Ground-state phase diagram of the hard-core lattice gas on the tetragonal lattice of chains

The infinite tetragonal lattice of chains consists of the integer points (x, y, z), with metric R² = 3x² + 3y² + z². Each site has an occupation n = 0 or 1, and H = Σ V nᵢnⱼ − Σ μ nᵢ, counting each pair once, with couplings labelled by symmetry class. No two particles may form a pair of class 1, 2, 3 or 3′.

class | R² | example | pairs per site
1 | 1 | (0,0,0) to (0,0,1) | 1
2 | 3 | (0,0,0) to (1,0,0) | 2
3 | 4 | (0,0,0) to (1,0,1), Δz = ±1 | 4
3′ | 4 | (0,0,0) to (0,0,2), Δz = ±2 | 1
5 | 7 | (0,0,0) to (1,0,2), Δz = ±2 | 4
5′ | 7 | (0,0,0) to (1,1,1), Δz = ±1 | 4

Bound the ground-state energy per site, E₀, for all real V₅, V₅′ and μ.

With spatial averages θ = ⟨n⟩ and P = ⟨nᵢnⱼ⟩, the energy per site is E = −μθ + 4V₅P₅ + 4V₅′P₅′. An inequality that holds in every state of a small cluster can be averaged over all the cluster's symmetry images. That makes it a linear constraint on these moments in any configuration, periodic or not. Below, a, b, c, … are the values on a cluster's sites, in order, and brackets give the classes of their pairs.

On the triangle a (0,0,0), b (1,1,1), c (0,0,2) [ac excluded; ab, bc in class 5′], the integer N = a−b+c has ⟨N⟩ = θ and ⟨N²⟩ = 3θ − 4P₅′, so N(N−1) ≥ 0 gives L₁ = θ − 2P₅′ ≥ 0.
On the 4-site cluster a (0,0,−1), b (0,0,0), c (1,1,0), d (0,0,1) [ab, ad, bd excluded; bc in a further class 4, with R² = 6; ac, cd in 5′], N = a+b−c+d has ⟨N⟩ = 2θ and ⟨N²⟩ = 4θ − 4P₅′ − 2P₄, so N(N−1) ≥ 0 gives θ − 2P₅′ − P₄ ≥ 0. On the tetrahedron a (0,0,0), b (1,1,0), c (0,1,1), d (1,0,2) [ac, bc excluded; ab in 4; ad, bd in 5; cd in 5′], N = a+b+c−d has ⟨N⟩ = 2θ and ⟨N²⟩ = 4θ − 4P₅ − 2P₅′ + 2P₄, so N(N−1) ≥ 0 gives θ − 2P₅ − P₅′ + P₄ ≥ 0. Adding these two cancels P₄ and leaves L₂ = 2θ − 2P₅ − 3P₅′ ≥ 0.
On a (0,0,0), b (1,0,0), c (0,0,1), d (1,0,1), e (0,0,2), f (1,0,2) [ab, ac, ad, ae, bc, bd, bf, cd, ce, cf, de, df, ef excluded; af, be in 5], N = a+b+c+d+e+f has ⟨N⟩ = 6θ and ⟨N²⟩ = 6θ + 4P₅, so (N−1)(N−2) ≥ 0 gives L₃ = 1 − 6θ + 2P₅ ≥ 0.
On a (0,0,0), b (1,0,0), c (0,1,0), d (1,1,0), e (0,0,1), f (1,0,1), g (0,1,1), k (1,1,1), l (0,0,2), m (1,0,2), add these lines, whose means follow the arrows:
  g + k − (a + b + c + d + e + f) → −4θ
  cf + de − (ak + bg) − 2(gm + kl) → −4P₅′
  ad + bc − (ek + fg) → 0, in class 4
Over 29 allowed states the least sum is −1, so L₄ = 1 − 4θ − 4P₅′ ≥ 0.

These, with the obvious P₅ ≥ 0 and P₅′ ≥ 0, enclose a polytope with 5 vertices. As E is linear, its least value at a vertex bounds E₀ from below.

vertex | k with Lₖ = 0 | θ | P₅ | P₅′ | E
I | 1, 2 | 0 | 0 | 0 | 0
II | 2, 3, 4 | 1/4 | 1/4 | 0 | (4V₅ − μ)/4
III | 1, 2, 4 | 1/6 | 1/24 | 1/12 | (V₅ + 2V₅′ − μ)/6
IV | 1, 3, 4 | 1/6 | 0 | 1/12 | (2V₅′ − μ)/6
V | 3 | 1/6 | 0 | 0 | −μ/6

Periodic structures realize these:
I: the empty lattice.
II: particles only where 2x + 2y + z ≡ 0 mod 4 (4-site cell, space group I4/mmm).
III: particles only where 2x + 3y − z ≡ 0 mod 6 (6-site cell, space group C2/m).
IV: particles only where x + 3y + 2z ≡ 0 mod 6 (6-site cell, space group C2/m).
V: particles only where 3x + 3y + z ≡ 0 mod 6 (6-site cell, space group I4/mmm).

As all 5 are realized, the bound is always exact. A realized vertex is a ground state wherever no adjacent vertex (in brackets) is lower:
I: 4V₅ ≥ μ (II), V₅ + 2V₅′ ≥ μ (III), 2V₅′ ≥ μ (IV), μ ≤ 0 (V).
II: μ ≥ 4V₅ (I), 4V₅′ + μ ≥ 10V₅ (III), 4V₅′ + μ ≥ 12V₅ (IV), μ ≥ 12V₅ (V).
III: μ ≥ V₅ + 2V₅′ (I), 10V₅ ≥ 4V₅′ + μ (II), V₅ ≤ 0 (IV).
IV: μ ≥ 2V₅′ (I), 12V₅ ≥ 4V₅′ + μ (II), V₅ ≥ 0 (III), V₅′ ≤ 0 (V).
V: μ ≥ 0 (I), 12V₅ ≥ μ (II), V₅′ ≥ 0 (IV).

The last table starts from the box in which each moment has its own range, and admits the Lₖ by cluster size. It counts the region's vertices and those that a structure realizes. The searches whose results were kept took 0.2 s, with candidate clusters and inequalities already listed.

inequalities | vertices | realized | relative volume
none | 8 | 1 | 1380
up to 3 sites | 6 | 1 | 346
up to 4 sites | 5 | 1 | 144
up to 6 sites | 5 | 4 | 1.02
up to 10 sites | 5 | 5 | 1.00